Solvable potentials from below for a Coulomb potential with a 1/r⁴ core in four dimensions

(a) A particle in four dimensions has H = −∇² + V with V = 1/r⁴ − 36/r (ħ²/2m = 1). E₀ < E₁ < … are its levels with angular momentum ℓ = 1. Bound the first levels from below, each by its own solvable potential, and enclose the spacing E₁ − E₀.
(b) As in (a), with V = 2/r⁴ − 36/r.

Bounds are rounded outwards (lower ones down, upper ones up). Percentages and bounds on E₁ − E₀ come from the rounded numbers as printed.

(a) Writing ψ = rYf(r), with Y a spherical harmonic, makes f a radial function in 6 dimensions, with ∇²f = f″ + 5f′/r and weight r⁵.

By the min–max principle, V ≥ V₀ + C everywhere puts each level at least C above the matching level of V₀. The best V₀ can differ for each n.

Level n = 0. The Kratzer potential V₀ = 33/(4r²) − 44/r has levels eₙ = −484/(n + 4)². Since
  r⁴(V − V₀ + 2) = 2r⁴ + 8r³ − 33r²/4 + 1 = r(r − 3/5)²(2r + 52/5) + (351/100)(r − 8/15)² + 1/625 ≥ 0
min–max gives E₀ ≥ −121/4 − 2 = −129/4.

Level n = 1. The Kratzer potential V₀ = 5/r² − 119/(3r) has levels eₙ = −14161/(9(2n + 7)²). Since
  r⁴(V − V₀ + 1) = r⁴ + 11r³/3 − 5r² + 1 = (r − 3/4)²(r² + 31r/6 + 19/16) + (r − 9/16)² + 1/64 ≥ 0
min–max gives E₁ ≥ −14161/729 − 1 = −14890/729.

Level n = 2. The Kratzer potential V₀ = 28/(9r²) − 38/r has levels eₙ = −12996/(6n + 19)². Since
  r⁴(V − V₀ + 1/6) = r⁴/6 + 2r³ − 28r²/9 + 1 = (r − 1)²(r²/6 + 7r/3 + 1/2) + (8/9)(r − 3/4)² ≥ 0
min–max gives E₂ ≥ −12996/961 − 1/6 = −78937/5766.

Upper bounds. The eigenvalues of H on any two-dimensional subspace, its Ritz values, lie above E₀ and E₁ in turn. Take φ = r^(5/2) e^(−5r) and the orthogonal χ = (r − 11/10)φ. Matrix elements are taken as (g, Hh) = ∫(g′h′ + Vgh). Averaging over the normalized φ², ⟨rⁿ⁺¹⟩/⟨rⁿ⟩ = (n + 11)/10, so ⟨1/r⁴⟩ = 125/63, ⟨1/r³⟩ = 25/18, ⟨1/r²⟩ = 10/9, ⟨1/r⟩ = 1, ⟨r⟩ = 11/10 and ⟨r²⟩ = 33/25. Then
  (φ, Hφ) = ⟨25 − 61/r + 25/(4r²) + 1/r⁴⟩ = 25 − 61 + 125/18 + 125/63 = −379/14
  (φ, Hχ) = ⟨25r − 187/2 + 1517/(20r) − 55/(8r²) + 1/r³ − 11/(10r⁴)⟩ = 55/2 − 187/2 + 1517/20 − 275/36 + 25/18 − 275/126 = 893/630
  (χ, Hχ) = ⟨25r² − 126r + 1877/10 − 4653/(50r) + 137/(16r²) − 11/(5r³) + 121/(100r⁴)⟩ = 33 − 693/5 + 1877/10 − 4653/50 + 685/72 − 55/18 + 605/252 = −26471/12600
  ‖χ‖² = ⟨r² − 11r/5 + 121/100⟩ = 33/25 − 121/50 + 121/100 = 11/100
The Ritz values solve (E + 379/14)(E + 26471/1386) = 797449/43659, so E₀ ≤ −15998/693 − √((5525/1386)² + 797449/43659) < −28.9 and E₁ ≤ −15998/693 + √((5525/1386)² + 797449/43659) < −17.2.

So −32.3 ≤ E₀ ≤ −28.9 and −20.5 ≤ E₁ ≤ −17.2, which gives 8.4 ≤ E₁ − E₀ ≤ 15.1. Numerically (not certified) the levels are −29.54, −17.39 and −11.45, so the lower bounds −32.3, −20.5 and −13.7 miss by 23%, 26% and 19% of the first spacing.

(b) Level n = 0. The Kratzer potential V₀ = 12/r² − 189/(4r) has levels eₙ = −35721/(16(2n + 9)²). Since
  r⁴(V − V₀ + 1/4) = r⁴/4 + 45r³/4 − 12r² + 2 = r(r − 2/3)²(r/4 + 139/12) + (10/3)(r − 139/180)² + 119/9720 ≥ 0
min–max gives E₀ ≥ −441/16 − 1/4 = −445/16.

Level n = 1. The Kratzer potential V₀ = 33/(4r²) − 42/r has levels eₙ = −441/(n + 4)². Since
  r⁴(V − V₀ + 27/50) = 27r⁴/50 + 6r³ − 33r²/4 + 2 = (r − 5/6)²(27r²/50 + 69r/10 + 23/8) + 1/288 ≥ 0
min–max gives E₁ ≥ −441/25 − 27/50 = −909/50.

Level n = 2. The Kratzer potential V₀ = 33/(4r²) − 128/(3r) has levels eₙ = −4096/(9(n + 4)²). Since
  r⁴(V − V₀) = 20r³/3 − 33r²/4 + 2 = (r − 5/6)²(20r/3 + 103/36) + 5r/36 + 17/1296 ≥ 0
min–max gives E₂ ≥ −1024/81.

Upper bounds. Take φ = r³ e^(−5r) and the orthogonal χ = (r − 6/5)φ. Averaging over the normalized φ², ⟨rⁿ⁺¹⟩/⟨rⁿ⟩ = (n + 12)/10, so ⟨1/r⁴⟩ = 125/99, ⟨1/r³⟩ = 100/99, ⟨1/r²⟩ = 10/11, ⟨1/r⟩ = 10/11, ⟨r⟩ = 6/5 and ⟨r²⟩ = 39/25. Then
  (φ, Hφ) = ⟨25 − 66/r + 9/r² + 2/r⁴⟩ = 25 − 60 + 90/11 + 250/99 = −2405/99
  (φ, Hχ) = ⟨25r − 101 + 456/(5r) − 54/(5r²) + 2/r³ − 12/(5r⁴)⟩ = 30 − 101 + 912/11 − 108/11 + 200/99 − 100/33 = 107/99
  (χ, Hχ) = ⟨25r² − 136r + 1112/5 − 3096/(25r) + 374/(25r²) − 24/(5r³) + 72/(25r⁴)⟩ = 39 − 816/5 + 1112/5 − 6192/55 + 68/5 − 160/33 + 40/11 = −329/165
  ‖χ‖² = ⟨r² − 12r/5 + 36/25⟩ = 39/25 − 72/25 + 36/25 = 3/25
The Ritz values solve (E + 2405/99)(E + 1645/99) = 286225/29403, so E₀ ≤ −225/11 − √((380/99)² + 286225/29403) < −25.4 and E₁ ≤ −225/11 + √((380/99)² + 286225/29403) < −15.5.

So −27.9 ≤ E₀ ≤ −25.4 and −18.2 ≤ E₁ ≤ −15.5, which gives 7.2 ≤ E₁ − E₀ ≤ 12.4. Numerically (not certified) the levels are −25.66, −15.62 and −10.49, so the lower bounds −27.9, −18.2 and −12.7 miss by 22%, 26% and 22% of the first spacing.